A two-dimensional donor in a disc with a magnetic field: Temple and Lehmann bounds

In effective atomic units, H = ½(−i∇ + A)² − 2/r acts in the 2D continuum region r < 1.5, with ψ = 0 at r = 1.5. The vector potential A_φ = r describes a uniform field B = 2. States go as e^(imφ). Enclose E, the second level with m = 0. Levels are counted within that sector.

Bounds, including intermediate ones, are rounded outwards (lower ones down, upper ones up). Gaps and percentages come from the printed numbers.

If E < ρ ≤ E₃, the third level, then (H − E)(H − ρ) ≥ 0. That gives Temple's E ≥ ⟨H⟩ − variance/(ρ − ⟨H⟩) whenever ⟨H⟩ < ρ. Here ½(m/r + A_φ)² = ½r². The term ½r² is at least 0. Removing the wall at r = 1.5 lowers every level, to the Coulomb level n = 5/2, so E₃ ≥ −2²/(2·2.5²) = −0.3200. A share 0.69 of the kinetic energy holds −2/r above its level n = 1/2, −8/0.69. The other 0.31 sees the empty cavity, whose third level exceeds 16.64, so E₃ ≥ 0.31·16.64 − 8/0.69 ≥ −6.436. For a higher floor, a polynomial with two nodes whose local energy Hψ/ψ is proved to exceed 10.65 shows that E₃ does too. Rounding down, take ρ = 10.6.

Put r = 1.5x and write the radial function as f(x). On 0 < x < 1,
  Hf = [−16x f″ − 16f′ − (96 − 81x³)f]/(72x).
The measure is x dx, and f needs f(1) = 0. In two dimensions ⟨H²⟩ diverges without the cusp f′(0) = −6f(0), so that is imposed too. The first three basis functions are
  f₁ = 1 − 6x + 5x²,  Hf₁ = 32/9 − (20/3)x + (9/8)x² − (27/4)x³ + (45/8)x⁴
  f₂ = x² − x³,  Hf₂ = −8/9 + (2/3)x + (4/3)x² + (9/8)x⁴ − (9/8)x⁵
  f₃ = x³ − x⁴,  Hf₃ = −2x + (20/9)x² + (4/3)x³ + (9/8)x⁵ − (9/8)x⁶
i, j | ⟨fᵢ, fⱼ⟩ | ⟨fᵢ, Hfⱼ⟩ | ⟨Hfᵢ, Hfⱼ⟩
1, 1 | 1/6 | 6073/20160 | 490423/241920
1, 2 | −13/420 | −173/2880 | −651773/1064448
2, 2 | 1/168 | 17/1344 | 73417/380160
1, 3 | −17/840 | −3107/60480 | −468847/725760
2, 3 | 1/252 | 205/16632 | 402091/1921920
3, 3 | 1/360 | 4087/332640 | 76794407/311351040

The 2×2 secular equation 6912ε² − 37116ε + 41047 = 0 has roots 1.5579 and 3.8120 (rounded up), so E ≤ 3.8120. Lehmann's vector, which maximizes the Temple bound, is near
  f = f₁ + 3f₂ = 1 − 6x + 8x² − 3x³,
  Hf = 8/9 − (14/3)x + (41/8)x² − (27/4)x³ + 9x⁴ − (27/8)x⁵,
with ⟨H⟩ = 19/12 ≈ 1.5833 and variance 0.1416. Subtracting 0.1416/9.017 ≈ 0.0157 gives E ≥ 1.5676.
The 3×3 secular equation ε³ − 8.47209ε² − 94.3222ε + 166.531 ≈ 0 has roots −7.3761, 1.5827 and 14.266 (rounded up), so E ≤ 1.5827. Lehmann's vector is near
  f = 9f₁ + 27f₂ − f₃ = 9 − 54x + 72x² − 28x³ + x⁴,
  Hf = 8 − 40x + (3161/72)x² − (745/12)x³ + 81x⁴ − (63/2)x⁵ + (9/8)x⁶,
with ⟨H⟩ ≈ 1.5933 and variance 0.1684. Subtracting 0.1684/9.007 ≈ 0.0187 gives E ≥ 1.5746.

More polynomials close the gap, which is given relative to Δ = E₃ − E ≈ 9.08:
functions | Ritz upper | Temple with Ritz's vector | Lehmann lower | gap/Δ | seconds
2 | 3.9 | −20.9 | 1.5 | 0.26 | 0.003
3 | 1.5827 | 1.5441 | 1.5752 | 8.3e-4 | 0.004
4 | 1.575763 | 1.575328 | 1.575718 | 5.0e-6 | 0.005
5 | 1.575742 | 1.575691 | 1.575730 | 1.3e-6 | 0.006
7 | 1.5757378414 | 1.5757378230 | 1.5757378318 | 1.1e-9 | 0.01

The lower bound that each floor gives, with three functions:
floor | ρ | Lehmann
free atom | −0.32 | no bound
shared kinetic energy | −6.436 | no bound
local energy | 10.65 | 1.57534
At ρ = 10.6, raising the lower bound from 1.5752 to 1.5757378318 closes 7.2% of the 3-function gap.

Local-energy bounds on the same level with ∂ψ/∂r = −σψ at r = 1.5:
σ | lower | upper
0 | −0.5809 | −0.5808
0.7 | −0.1176 | −0.1175
7 | 1.0691 | 1.0692
∞ (ψ = 0) | 1.5757 | 1.5758
The level crosses zero between σ = 0.7 and 7.